Two-electron density-matrix bounds for CH₃AsH₂, (8e, 8o)

The model geometry is Cs, with these bond lengths in Å: C–As 1.98; C–H1, C–H2 1.10; C–H3 1.09; As–H4, As–H5 1.53. Angles: H3–C–As 112°, H1–C–As 109°, H4–As–C 95°. Dihedrals: H3–C–As–H4 −46°, H1–C–As–H4 75°, H2–C–As–H4 −167°. H is the Coulomb Hamiltonian of 8 electrons in the 8 natural orbitals of a ¹A′ CASSCF/cc-pVDZ solution, with 18 inner orbitals (14 a′, 4 a″) kept full. This finite model is defined by its integrals in double precision, and its lower bounds say nothing about the continuum.

Orbitals (Cs labels; main atomic weights):
1 (a′): σ(C–H1, C–H2); H1/H2 1s 41%, C 2p 31%
2 (a″): σ(C–H1, C–H2); C 2p 53%, H1/H2 1s 40%
3 (a′): σ(As–H); As 4p 47%, H4/H5 1s 43%
4 (a″): σ(As–H); H4/H5 1s 53%, As 4p 40%
5 (a″): σ*(As–H); As 4p 50%, H4/H5 1s 44%
6 (a′): σ*(As–H); H4/H5 1s 46%, As 4p 34%
7 (a′): σ*(C–H1, C–H2); H1/H2 1s 50%, C 2s 24%
8 (a″): σ*(C–H1, C–H2); H1/H2 1s 52%, C 2p 40%

The determinant Φ with occupations |22220000⟩ lies at −2274.9352 hartree. E is H's lowest singlet eigenvalue, in millihartree (mEh) from there, and −E will be called the correlation energy. How closely does each positivity condition bound E, and what does it forbid?

Energy bounds are rounded outwards (lower ones down, upper ones up). The gaps and percentages that follow come from the printed numbers, and are rounded down where marked ≥.

⟨H⟩ is linear in the one- and two-electron density matrices (the moments), so its minimum under conditions that every state obeys is a lower bound, here certified in interval arithmetic. The minimizing moments are called the optimum. With annihilators a, occupations n = a†a and their total N, ⟨B†B⟩ ≥ 0 for any linear combination B of monomials aa (D), a†a† (Q) or a†a (G). For aaa (T1) or a†aa (T2), the three-electron terms cancel in ⟨B†B + BB†⟩ ≥ 0. The moments are spin-invariant, and obey the sum rules ⟨X(N − 8)⟩ = ⟨XS_z⟩ = 0 for X = 1 or a†a. So the 8 electrons form 10 singlet and 18 triplet pairs, as do the 8 holes. The 580 distinct moments fill blocks of these sizes.
operators | A′ | A″
D, Q, spin 0 | 20 | 16
D, Q, spin 1 | 12 | 16
G, spin 0 | 32 | 32
G, spin 1 | 32 | 32
T1, spin 1/2 | 84 | 84
T1, spin 3/2 | 28 | 28
T2, spin 1/2 | 256 | 256
T2, spin 3/2 | 112 | 112

H couples Φ by V = 119 mEh to a function with occupations |22111100⟩ that lies Δ = 1442 above it, so those two alone reach about Δ/2 − √(V² + Δ²/4) = −9.8. Full CI (900 ¹A′ functions) gives a state Ψ with the leading weights |22220000⟩ 0.956, |22111100⟩ 0.010, |11220011⟩ 0.0064, |22202000⟩ 0.0051, |20220002⟩ 0.0037, |02220020⟩ 0.0032 and occupations 1.983, 1.980, 1.976, 1.970, 0.028, 0.025, 0.019, 0.019. Ψ proves E ≤ −66.4426 and is numerically exact, so a lower bound's gap to that is its own slack. Among cheaper upper bounds, CISD (81 functions) gives −64.3, CISDT (289 functions) gives −64.3 and CISDTQ (611 functions) gives −66.417.

In the ladder, Pauli caps each spin orbital at one electron. An eigenvalue is the least value of a condition's mean square over B with coefficients of norm 1, and the last column has those below −10⁻⁵ of the next two conditions, at each optimum.
conditions | E ≥ | gap | gap over −E | seconds | eigenvalues
D | −3576 | 3509.5574 | 5282% | 0.3 | Q −2.9, G −9.1
D+Pauli | −3199 | 3132.5574 | 4715% | 0.3 | Q −1.0, G −6.0
DQ | −219.4 | 152.9574 | 230% | 0.3 | G −3.0, T1 −0.50
DG | −70.06 | 3.6174 | 5.4% | 0.5 | Q −0.015, T1 −0.016
DQG | −68.95 | 2.5074 | 3.8% | 0.7 | T1 −0.0052, T2 −0.015
DQG+T1 | −66.745 | 0.3024 | 0.46% | 1.5 | T2 −0.0023
DQG+T2 | −66.4640 | 0.0214 | 0.032% | 7.8 | –
DQG+T1+T2 | −66.4637 | 0.0211 | 0.032% | 11 | –

D alone lets orbital 1 [σ(C–H1, C–H2)] hold 3.60 electrons, and Pauli closes 11% of the D gap.

The D+Pauli optimum violates Q, for example on orbital 2 [σ(C–H1, C–H2)]. For B = a†₂↑a†₂↓, B†B = (1−n₂↑)(1−n₂↓) = 1 − n₂↑ − n₂↓ + n₂↑n₂↓ has the mean 0.005 in Ψ, but −0.963 in that optimum. In all, Q closes 95% of the D+Pauli gap. Imposing this inequality alone gives E ≥ −3112, or 2.9% of the gain from Q.

The DQ optimum violates G, for example on orbitals 5 [σ*(As–H)] and 8 [σ*(C–H1, C–H2)]. For B = a†₈↑a₅↓, B†B = n₅↓(1−n₈↑) = n₅↓ − n₅↓n₈↑ has the mean 0.013 in Ψ, but −0.767 in that optimum. In all, G closes 98% of the DQ gap. Imposing this inequality alone gives E ≥ −218.7, or 0.5% of the gain from G. All of G on these 2 orbitals gives E ≥ −217.8, or 1.1% of that gain.

The DG optimum violates Q, for example on orbitals 3, 4 [σ(As–H)] and 5, 6 [σ*(As–H)]. Take B₁ = a†₆↑a†₆↓, B₂ = a†₅↑a†₅↓, B₃ = a†₄↑a†₄↓ and B₄ = a†₃↑a†₃↓.
rounded mean of | Ψ | DG
B₁†B₁ = (1−n₆↑)(1−n₆↓) = 1 − n₆↑ − n₆↓ + n₆↑n₆↓ | 0.9813 | 0.9841
B₂†B₂ = (1−n₅↑)(1−n₅↓) = 1 − n₅↑ − n₅↓ + n₅↑n₅↓ | 0.9802 | 0.9825
B₃†B₃ = (1−n₄↑)(1−n₄↓) = 1 − n₄↑ − n₄↓ + n₄↑n₄↓ | 0.0084 | 0.0089
B₄†B₄ = (1−n₃↑)(1−n₃↓) = 1 − n₃↑ − n₃↓ + n₃↑n₃↓ | 0.0053 | 0.0061
B₁†B₂ = a₆↓a₆↑a†₅↑a†₅↓ = a†₅↑a†₅↓a₆↓a₆↑ | 0.0067 | 0.0070
B₁†B₃ = a₆↓a₆↑a†₄↑a†₄↓ = a†₄↑a†₄↓a₆↓a₆↑ | −0.0531 | −0.0548
B₁†B₄ = a₆↓a₆↑a†₃↑a†₃↓ = a†₃↑a†₃↓a₆↓a₆↑ | −0.0560 | −0.0693
B₂†B₃ = a₅↓a₅↑a†₄↑a†₄↓ = a†₄↑a†₄↓a₅↓a₅↑ | −0.0716 | −0.0855
B₂†B₄ = a₅↓a₅↑a†₃↑a†₃↓ = a†₃↑a†₃↓a₅↓a₅↑ | −0.0432 | −0.0424
B₃†B₄ = a₄↓a₄↑a†₃↑a†₃↓ = a†₃↑a†₃↓a₄↓a₄↑ | 0.0062 | 0.0018
For B = B₁ + B₂ + 6B₃ + 6B₄, the last column gives ⟨B†B⟩ = 0.9841 + 0.9825 + 36×0.0089 + 36×0.0061 + 2×0.0070 − 12×0.0548 − 12×0.0693 − 12×0.0855 − 12×0.0424 + 72×0.0018 = −0.3738, against 0.2277 in Ψ. In all, Q closes 31% of the DG gap. Imposing this 4×4 block alone gives E ≥ −70.01, or 4.5% of the gain from Q. All of Q on these 4 orbitals gives E ≥ −69.99, or 6.3% of that gain.

The DQG optimum violates T1, for example on orbitals 2 [σ(C–H1, C–H2)], 4 [σ(As–H)] and 5 [σ*(As–H)]. Take B₁ = a₄↓a₄↑a₂↑ and B₂ = a₅↓a₅↑a₂↑ (braces are anticommutators).
rounded mean of | Ψ | DQG
{B₁†, B₁} = n₂↑n₄↑n₄↓ + (1−n₂↑)(1−n₄↑)(1−n₄↓) = 1 − n₂↑ − n₄↑ − n₄↓ + n₂↑n₄↑ + n₂↑n₄↓ + n₄↑n₄↓ | 0.9695 | 0.9784
{B₂†, B₂} = n₂↑n₅↑n₅↓ + (1−n₂↑)(1−n₅↑)(1−n₅↓) | 0.0165 | 0.0053
{B₁†, B₂} = [n₂↑ + (1−n₂↑)]a†₄↑a†₄↓a₅↓a₅↑ = a†₄↑a†₄↓a₅↓a₅↑ | −0.0716 | −0.0828
In the last column the cross term's size exceeds the Cauchy–Schwarz limit √(0.9784×0.0053) = 0.0720. For B = B₁ + 9B₂, ⟨B†B + BB†⟩ = 0.9784 + 81×0.0053 − 18×0.0828 = −0.0827, against 1.0172 in Ψ. In all, T1 closes 88% of the DQG gap. Imposing this 2×2 block alone gains next to nothing. All of T1 on these 3 orbitals gains next to nothing.

The DQG optimum violates T2, for example on orbitals 1 [σ(C–H1, C–H2)], 3, 4 [σ(As–H)] and 5, 6 [σ*(As–H)]. Take B₁ = a†₆↓a₄↑a₁↑, B₂ = a†₅↓a₃↑a₁↑ and B₃ = a†₄↓a₆↑a₁↑.
rounded mean of | Ψ | DQG
{B₁†, B₁} = n₁↑n₄↑(1−n₆↓) + (1−n₁↑)(1−n₄↑)n₆↓ = n₆↓ + n₁↑n₄↑ − n₁↑n₆↓ − n₄↑n₆↓ | 0.9703 | 0.9810
{B₂†, B₂} = n₁↑n₃↑(1−n₅↓) + (1−n₁↑)(1−n₃↑)n₅↓ | 0.9711 | 0.9798
{B₃†, B₃} = n₁↑(1−n₄↓)n₆↑ + (1−n₁↑)n₄↓(1−n₆↑) | 0.0131 | 0.0024
{B₁†, B₂} = −[n₁↑ + (1−n₁↑)]a†₄↑a†₅↓a₆↓a₃↑ = −a†₄↑a†₅↓a₆↓a₃↑ | −0.0050 | −0.0037
{B₁†, B₃} = −[n₁↑ + (1−n₁↑)]a†₄↑a†₄↓a₆↓a₆↑ = −a†₄↑a†₄↓a₆↓a₆↑ | 0.0531 | 0.0540
{B₂†, B₃} = [n₁↑ + (1−n₁↑)]a†₃↑a†₄↓a₆↑a₅↓ = a†₃↑a†₄↓a₆↑a₅↓ | −0.0502 | −0.0462
For B = B₁ − B₂ − 14B₃, the last column gives ⟨B†B + BB†⟩ = 0.9810 + 0.9798 + 196×0.0024 + 2×0.0037 − 28×0.0540 − 28×0.0462 = −0.3670, against 1.6266 in Ψ. In all, T2 closes 99.1% of the DQG gap. Imposing this 3×3 block alone gains next to nothing. All of T2 on these 5 orbitals gives E ≥ −68.61, or 14% of the gain from T2.

T2 closes 93% of the DQG+T1 gap. Its eigenvalue −0.0023 at that optimum belongs to B = 0.32 n₄↓a₄↑ − 0.31 n₅↓a₄↑ − 0.30 n₅↑a₄↑ − 0.29 n₆↑a₄↑ − 0.28 n₆↓a₄↑ + …

The optima's moments, here and above, are uncertified. In this selection, n with no arrow counts both spins, and S is an orbital's spin.
rounded mean of | Ψ | DQG+T1+T2 | DQG+T1 | DQG | DQ
n₁ | 1.983 | 1.983 | 1.983 | 1.981 | 1.000
n₂ | 1.980 | 1.980 | 1.980 | 1.979 | 1.000
n₃ | 1.976 | 1.976 | 1.976 | 1.975 | 1.000
n₄ | 1.970 | 1.970 | 1.970 | 1.971 | 1.000
n₅ | 0.028 | 0.028 | 0.028 | 0.029 | 1.000
n₆ | 0.025 | 0.025 | 0.026 | 0.025 | 1.000
n₇ | 0.019 | 0.019 | 0.019 | 0.019 | 1.000
n₈ | 0.019 | 0.019 | 0.019 | 0.020 | 1.000
a†₅↑a†₅↓a₄↓a₄↑ | −0.072 | −0.072 | −0.072 | −0.083 | 0.062
a†₈↑a†₈↓a₂↓a₂↑ | −0.062 | −0.062 | −0.063 | −0.070 | 0.062
a†₇↑a†₇↓a₁↓a₁↑ | −0.057 | −0.057 | −0.058 | −0.068 | 0.081
S₅·S₆ | −0.009 | −0.009 | −0.008 | −0.006 | −0.016
S₃·S₄ | −0.008 | −0.008 | −0.008 | −0.005 | −0.175

So −66.4637 ≤ E ≤ −66.4426. CISD provably holds at least 64.3/68.95 ≥ 93.2% of the correlation energy by DQG, and 64.3/66.4637 ≥ 96.7% by DQG+T1+T2.